Anticommuting sets for a compass model in a field on the complete bipartite graph of 2 + 3 sites

Each site has a spin ½ with Pauli matrices X, Y, Z, and a string is a product of these. Enclose the lowest eigenvalue E₀ of
  (a) H = −Z₁Z₃ − X₁X₄ − X₁X₅ − X₂X₃ − Y₂Y₄ − Z₂Z₅ − X₁ − X₂ − X₃ − X₄ − X₅ − Z₁ − Z₂ − Z₃ − Z₄ − Z₅
  (b) H = −2Z₁Z₃ − 2X₁X₄ − 2Y₁Y₅ − 2X₂X₃ − 2Z₂Z₄ − 2X₂X₅ − X₁ − X₂ − X₃ − X₄ − X₅

Bounds are rounded outwards (lower ones down, upper ones up). Percentages come from the rounded numbers as printed.

(a) Giving each term its own lowest eigenvalue, E₀ ≥ −16. These terms anticommute:
  Z₁Z₃ with X₁X₄, X₁X₅, X₂X₃, X₁, X₃
  X₁X₄ with Y₂Y₄, Z₁, Z₄
  X₁X₅ with Z₂Z₅, Z₁, Z₅
  X₂X₃ with Y₂Y₄, Z₂Z₅, Z₂, Z₃
  Y₂Y₄ with Z₂Z₅, X₂, X₄, Z₂, Z₄
  Z₂Z₅ with X₂, X₅
  X₁ with Z₁
  X₂ with Z₂
  X₃ with Z₃
  X₄ with Z₄
  X₅ with Z₅
A sum Σ aP of mutually anticommuting strings squares to Σ a², so it is at least −√(Σ a²). Splitting the terms into such groups,
  −Z₁ − X₁X₄ ≥ −√(1 + 1) = −√2
  −X₂ − Z₂ − Y₂Y₄ ≥ −√(1 + 1 + 1) = −√3
  −X₃ − Z₃ ≥ −√(1 + 1) = −√2
  −X₂X₃ − Z₁Z₃ ≥ −√(1 + 1) = −√2
  −X₄ − Z₄ ≥ −√(1 + 1) = −√2
  −X₅ − Z₂Z₅ ≥ −√(1 + 1) = −√2
  −X₁X₅ − Z₅ ≥ −√(1 + 1) = −√2
  −X₁ ≥ −1
and E₀ ≥ −1 − 6√2 − √3 ≥ −11.2174.

Putting a = ⟨P⟩ gives Σ⟨P⟩² ≤ 1 on any such set. These inequalities can be added with weights, even where the sets overlap. The weighted sets
  5 × {X₁, Z₁}
  5 × {X₃, Z₃}
  3 × {Z₁Z₃, X₁X₄}
  1 × {X₁X₄, Z₁}
  5 × {X₂X₃, Y₂Y₄, Z₂}
  1 × {X₁X₄, Y₂Y₄, Z₄}
  1 × {Y₂Y₄, X₂, Z₂}
  5 × {Y₂Y₄, X₄, Z₄}
  3 × {Z₁Z₃, X₁X₅}
  5 × {X₅, Z₅}
  1 × {X₁X₅, Z₅}
  4 × {Y₂Y₄, Z₂Z₅, X₂}
  1 × {X₁X₅, Z₂Z₅}
add up to 6⟨Z₁Z₃⟩² + 5⟨X₁X₄⟩² + 5⟨X₁X₅⟩² + 5⟨X₂X₃⟩² + 16⟨Y₂Y₄⟩² + 5⟨Z₂Z₅⟩² + 5⟨X₁⟩² + 5⟨X₂⟩² + 5⟨X₃⟩² + 5⟨X₄⟩² + 5⟨X₅⟩² + 6⟨Z₁⟩² + 6⟨Z₂⟩² + 5⟨Z₃⟩² + 6⟨Z₄⟩² + 6⟨Z₅⟩² ≤ 40. By Cauchy–Schwarz, with each squared coupling divided by its coefficient in that sum,
  ⟨H⟩² ≤ 40·(1/6 + 1/5 + 1/5 + 1/5 + 1/16 + 1/5 + 1/5 + 1/5 + 1/5 + 1/5 + 1/5 + 1/6 + 1/6 + 1/5 + 1/6 + 1/6) = 695/6,
so E₀ ≥ −10.7626.

For an upper bound, take these blocks side by side (unnormalized, with Z = 1 on ↑):
  6|↑↑⟩ + 3|↑↓⟩ + 3|↓↑⟩ + 2|↓↓⟩ on sites 1 and 3, with ⟨X₁⟩ = ⟨X₃⟩ = 24/29, ⟨Z₁⟩ = ⟨Z₃⟩ = 16/29, ⟨Z₁Z₃⟩ = 11/29
  6|↑↑⟩ + 4|↑↓⟩ + 3|↓↑⟩ + |↓↓⟩ on sites 2 and 4, with ⟨X₂⟩ = 22/31, ⟨Z₂⟩ = 21/31, ⟨X₄⟩ = 27/31, ⟨Z₄⟩ = 14/31, ⟨Y₂Y₄⟩ = 6/31
  2|↑⟩ + |↓⟩ on site 5, with ⟨X₅⟩ = 4/5, ⟨Z₅⟩ = 3/5
A term's mean is the product of its parts' means in the blocks. This gives ⟨H⟩ = −11/29 − (24/29)·(27/31) − (24/29)·(4/5) − (22/31)·(24/29) − 6/31 − (21/31)·(3/5) − 24/29 − 22/31 − 24/29 − 27/31 − 4/5 − 16/29 − 21/31 − 16/29 − 14/31 − 3/5 ≤ −9.8177.

Hence −10.7626 ≤ E₀ ≤ −9.8177, a gap of 9.6% of the trial energy's depth below the spectrum's mean (at 0). Numerically (uncertified) E₀ ≈ −9.9460, so the lower bound has 86% of the slack. In the numerical ground state the sets have Σ⟨P⟩² ≈ 0.97, 0.97, 0.72, 0.81, 0.81, 0.80, 0.97, 0.99, 0.61, 0.97, 0.85, 0.80, 0.68. Equality in the bound would need, among other things, ⟨Z₂Z₅⟩ ≈ 0.74, ⟨Z₁Z₃⟩ ≈ 0.62 and ⟨X₂X₃⟩ ≈ 0.74, where that state has 0.52, 0.45 and 0.58.

(b) Term by term, E₀ ≥ −17. These terms anticommute:
  Z₁Z₃ with X₁X₄, Y₁Y₅, X₂X₃, X₁, X₃
  X₁X₄ with Y₁Y₅, Z₂Z₄
  Y₁Y₅ with X₂X₅, X₁, X₅
  X₂X₃ with Z₂Z₄
  Z₂Z₄ with X₂X₅, X₂, X₄
Grouping the terms,
  −2Z₁Z₃ − 2X₁X₄ − 2Y₁Y₅ ≥ −√(4 + 4 + 4) = −2√3
  −2Z₂Z₄ − 2X₂X₅ ≥ −√(4 + 4) = −2√2
  −X₁ − X₂ − X₃ − 2X₂X₃ − X₄ − X₅ ≥ −7 (term by term)
and E₀ ≥ −7 − 2√2 − 2√3 ≥ −13.2926.

The weighted sets
  1 × {Z₁Z₃, X₃}
  1 × {Z₁Z₃, X₂X₃}
  1 × {X₂X₃, Z₂Z₄}
  1 × {Z₂Z₄, X₂}
  1 × {Z₂Z₄, X₄}
  1 × {Z₂Z₄, X₂X₅}
  2 × {Z₁Z₃, X₁X₄, Y₁Y₅}
  1 × {Z₁Z₃, Y₁Y₅, X₁}
  1 × {Y₁Y₅, X₅}
  1 × {Y₁Y₅, X₂X₅}
add up to 5⟨Z₁Z₃⟩² + 2⟨X₁X₄⟩² + 5⟨Y₁Y₅⟩² + 2⟨X₂X₃⟩² + 4⟨Z₂Z₄⟩² + 2⟨X₂X₅⟩² + ⟨X₁⟩² + ⟨X₂⟩² + ⟨X₃⟩² + ⟨X₄⟩² + ⟨X₅⟩² ≤ 11. By Cauchy–Schwarz,
  ⟨H⟩² ≤ 11·(4/5 + 4/2 + 4/5 + 4/2 + 4/4 + 4/2 + 1 + 1 + 1 + 1 + 1) = 748/5,
so E₀ ≥ −12.2312.

For an upper bound, start from the state with X₁ = X₂ = X₃ = X₄ = X₅ = 1. With c = cos θ and s = sin θ, U = exp(iθG/2) has U†PU = cP + i·sPG if P anticommutes with G. Apply U in turn for
  G = Z₁Y₃, c₁ = 24/25, s₁ = 7/25
  G = Z₁Y₅, c₂ = 24/25, s₂ = −7/25
  G = Y₂Z₄, c₃ = 24/25, s₃ = 7/25
Only products of the fixed strings have nonzero means in the starting state, so ⟨Z₁Z₃⟩ = s₁ = 7/25, ⟨X₁X₄⟩ = c₁c₂c₃ = 13824/15625, ⟨Y₁Y₅⟩ = −c₁s₂ = 168/625, ⟨X₂X₃⟩ = c₁c₃ = 576/625, ⟨Z₂Z₄⟩ = s₃ = 7/25, ⟨X₂X₅⟩ = c₂c₃ = 576/625, ⟨X₁⟩ = c₁c₂ = 576/625, ⟨X₂⟩ = ⟨X₄⟩ = c₃ = 24/25, ⟨X₃⟩ = c₁ = 24/25, ⟨X₅⟩ = c₂ = 24/25. This gives ⟨H⟩ = −2·(7/25) − 2·(13824/15625) − 2·(168/625) − 2·(576/625) − 2·(7/25) − 2·(576/625) − 576/625 − 24/25 − 24/25 − 24/25 − 24/25 ≤ −11.8750.

Hence −12.2312 ≤ E₀ ≤ −11.8750, a gap of 3.0% of the trial energy's depth below the spectrum's mean (at 0). Numerically E₀ ≈ −11.9058, so the lower bound has 91% of the slack. In the ground state the sets have Σ⟨P⟩² ≈ 1.00, 0.94, 0.91, 1.00, 1.00, 0.91, 0.95, 1.00, 1.00, 0.94. Equality in the bound would need, among other things, ⟨Z₂Z₄⟩ ≈ 0.45, ⟨Z₁Z₃⟩ ≈ 0.36 and ⟨Y₁Y₅⟩ ≈ 0.36, where that state has 0.27, 0.31 and 0.31.